Charge transfer with three strictly correlated electrons on 7 sites of a diamond lattice

A finite lattice model has three electrons, at most one per site. With coordinates in units of 1/√3, the sites are A (0,0,0), B (2,2,0), C (1,1,1), D (3,3,1), E (0,2,2), F (4,2,2), G (2,4,2). The softened Coulomb pair energy 120/(r + 1) is rounded to w = 60, 46, 41, 36, 34, 31 at squared distances r² = 1, 8/3, 11/3, 16/3, 19/3, 8. For 0 ≤ x ≤ 0.9 the mean occupations are ρ = A 0.2, B 0.9 − x, C 0.9 − x, D x, E 0.7, F 0.3, G x. A plan is a mixture of configurations (lists of occupied sites) with these means, and V(x) is the least mean repulsion of any plan.

The pair energies are
   B  C  D  E  F  G
A 46 60 34 46 31 31
B    60 60 46 46 46
C       46 60 41 41
D          41 60 60
E             36 46
F                46

Lower bounds. For a potential u on the sites, let c be the least of repulsion minus summed u over the 35 configurations. Averaging over a plan gives V(x) ≥ c + Σ u_i ρ_i(x), a line of slope u_D + u_G − u_B − u_C. Each u below is optimal at the stated x, and a configuration that attains c is in brackets.
1. At x = 0, u = (14, 29, 42, 8, 19, 0, 0) has c = 138 − 62 = 76 (ABE) and Σuρ = 80 − 63x, so V ≥ 156 − 63x.
2. At x = 0.9, u = (0, 32, 22, 60, 22, 41, 51) has c = 125 − 111 = 14 (ADG) and Σuρ = 76.3 + 57x, so V ≥ 90.3 + 57x.
3. Lines 1 and 2 cross at x ≈ 0.55, where u = (0, 26, 26, 35, 26, 16, 26) has c = 121 − 61 = 60 (ADE) and Σuρ = 69.8 + 9x, so V ≥ 129.8 + 9x.
4. Lines 1 and 3 cross at x ≈ 0.36, where u = (2, 19, 28, 10, 19, 0, 10) has c = 121 − 31 = 90 (ADE) and Σuρ = 56 − 27x, so V ≥ 146 − 27x.
5. Lines 2 and 3 cross at x ≈ 0.82, where u = (0, 32, 22, 41, 22, 22, 32) has c = 125 − 73 = 52 (ADG) and Σuρ = 70.6 + 19x, so V ≥ 122.6 + 19x.
6. Lines 1 and 4 cross at x ≈ 0.28, where u = (10, 27, 36, 10, 17, 0, 0) has c = 138 − 54 = 84 (ABE) and Σuρ = 70.6 − 53x, so V ≥ 154.6 − 53x.
7. Lines 3 and 4 cross at x = 0.45, where u = (0, 26, 26, 26, 17, 7, 17) has c = 121 − 43 = 78 (ADE) and Σuρ = 60.8 − 9x, so V ≥ 138.8 − 9x.
8. Lines 3 and 5 cross at x = 0.72, where u = (0, 26, 22, 35, 22, 16, 26) has c = 121 − 57 = 64 (ADE) and Σuρ = 63.4 + 13x, so V ≥ 127.4 + 13x.
9. Lines 1 and 6 cross at x = 0.14, where u = (10, 29, 38, 10, 19, 0, 0) has c = 138 − 58 = 80 (ABE) and Σuρ = 75.6 − 57x, so V ≥ 155.6 − 57x.
10. Lines 4 and 6 cross at x ≈ 0.33, where u = (10, 27, 36, 10, 27, 0, 10) has c = 138 − 64 = 74 (ABE) and Σuρ = 77.6 − 43x, so V ≥ 151.6 − 43x.
11. Lines 1 and 9 cross at x ≈ 0.07, where u = (12, 29, 40, 10, 19, 0, 0) has c = 138 − 60 = 78 (ABE) and Σuρ = 77.8 − 59x, so V ≥ 155.8 − 59x.

Upper bounds. At both ends, and wherever the highest line changes, a plan attains it:
x = 0: 0.6 BCE + 0.2 BCF + 0.1 ABE + 0.1 ACF costs 0.6·166 + 0.2·147 + 0.1·138 + 0.1·132 = 156.
Lines 1 and 11, x = 0.2/4 = 0.05: 0.45 BCE + 0.2 BCF + 0.15 ABE + 0.1 CEF + 0.05 ACD + 0.05 BCG costs 0.45·166 + 0.2·147 + 0.15·138 + 0.1·137 + 0.05·140 + 0.05·147 = 152.85.
Lines 11 and 9, x = 0.2/2 = 0.1: 0.3 BCE + 0.2 ABE + 0.2 BCF + 0.1 BCG + 0.1 CDE + 0.1 CEF costs 0.3·166 + 0.2·138 + 0.2·147 + 0.1·147 + 0.1·147 + 0.1·137 = 149.9.
Lines 9 and 6, x = 1/4 = 0.25: 0.25 BCG + 0.25 CDE + 0.2 ABE + 0.15 BEF + 0.1 CEF + 0.05 BCF costs 0.25·147 + 0.25·147 + 0.2·138 + 0.15·128 + 0.1·137 + 0.05·147 = 141.35.
Lines 6 and 10, x = 3/10 = 0.3: 0.3 BCG + 0.2 BEF + 0.2 CDE + 0.1 ABE + 0.1 ADE + 0.1 CEF costs 0.3·147 + 0.2·128 + 0.2·147 + 0.1·138 + 0.1·121 + 0.1·137 = 138.7.
Lines 10 and 4, x = 5.6/16 = 0.35: 0.3 BCG + 0.25 BEF + 0.2 ADE + 0.15 CDE + 0.05 CEF + 0.05 CEG costs 0.3·147 + 0.25·128 + 0.2·121 + 0.15·147 + 0.05·137 + 0.05·147 = 136.55.
Lines 4 and 7, x = 7.2/18 = 0.4: 0.2 ADE + 0.2 BCG + 0.2 BEF + 0.2 CDE + 0.1 BEG + 0.1 CFG costs 0.2·121 + 0.2·147 + 0.2·128 + 0.2·147 + 0.1·138 + 0.1·128 = 135.2.
Lines 7 and 3, x = 9/18 = 0.5: 0.2 ADE + 0.2 BEF + 0.2 BEG + 0.2 CDG + 0.1 CDE + 0.1 CFG costs 0.2·121 + 0.2·128 + 0.2·138 + 0.2·147 + 0.1·147 + 0.1·128 = 134.3.
Lines 3 and 8, x = 2.4/4 = 0.6: 0.3 CDG + 0.2 ADE + 0.2 EFG + 0.1 BDE + 0.1 BEF + 0.1 BEG costs 0.3·147 + 0.2·121 + 0.2·128 + 0.1·147 + 0.1·128 + 0.1·138 = 135.2.
Lines 8 and 5, x = 4.8/6 = 0.8: 0.3 DEG + 0.2 ADG + 0.2 EFG + 0.1 BDE + 0.1 CDG + 0.1 DEF costs 0.3·147 + 0.2·125 + 0.2·128 + 0.1·147 + 0.1·147 + 0.1·137 = 137.8.
Lines 5 and 2, x = 32.3/38 = 0.85: 0.45 DEG + 0.2 ADG + 0.15 DEF + 0.1 EFG + 0.05 BFG + 0.05 CDG costs 0.45·147 + 0.2·125 + 0.15·137 + 0.1·128 + 0.05·138 + 0.05·147 = 138.75.
x = 0.9: 0.5 DEG + 0.2 ADG + 0.1 DEF + 0.1 DFG + 0.1 EFG costs 0.5·147 + 0.2·125 + 0.1·137 + 0.1·166 + 0.1·128 = 141.6.
Mixing neighbouring plans attains it in between, so V is exact throughout. Its greatest sag below its end-to-end chord is 14.4, and relative to that the largest gap was 92% with 2 lines, 22% with 3, 9.6% with 4 or 5, 6.3% with 6, 3.3% with 7, 3.1% with 8, 2.1% with 9 and 0.46% with 10.

At a kink two potentials are optimal, so their difference stops a combination of counts n from fluctuating:
x | slope | in every optimal plan
0.05 | −63 → −59 | n(D) − n(AC) = −1
0.1 | −59 → −57 | n(AC) = 1
0.25 | −57 → −53 | n(BCE) = 2
0.3 | −53 → −43 | n(EG) = 1
0.35 | −43 → −27 | n(DFG) = 1
0.4 | −27 → −9 | 2n(D) + n(BFG) = 2
0.5 | −9 → 9 | n(ABC) = 1
0.6 | 9 → 13 | n(CE) = 1
0.8 | 13 → 19 | n(ACE) = 1
0.85 | 19 → 57 | n(DFG) = 2
For any bias b between 19 and 57, V(x) − bx is least at x = 0.85.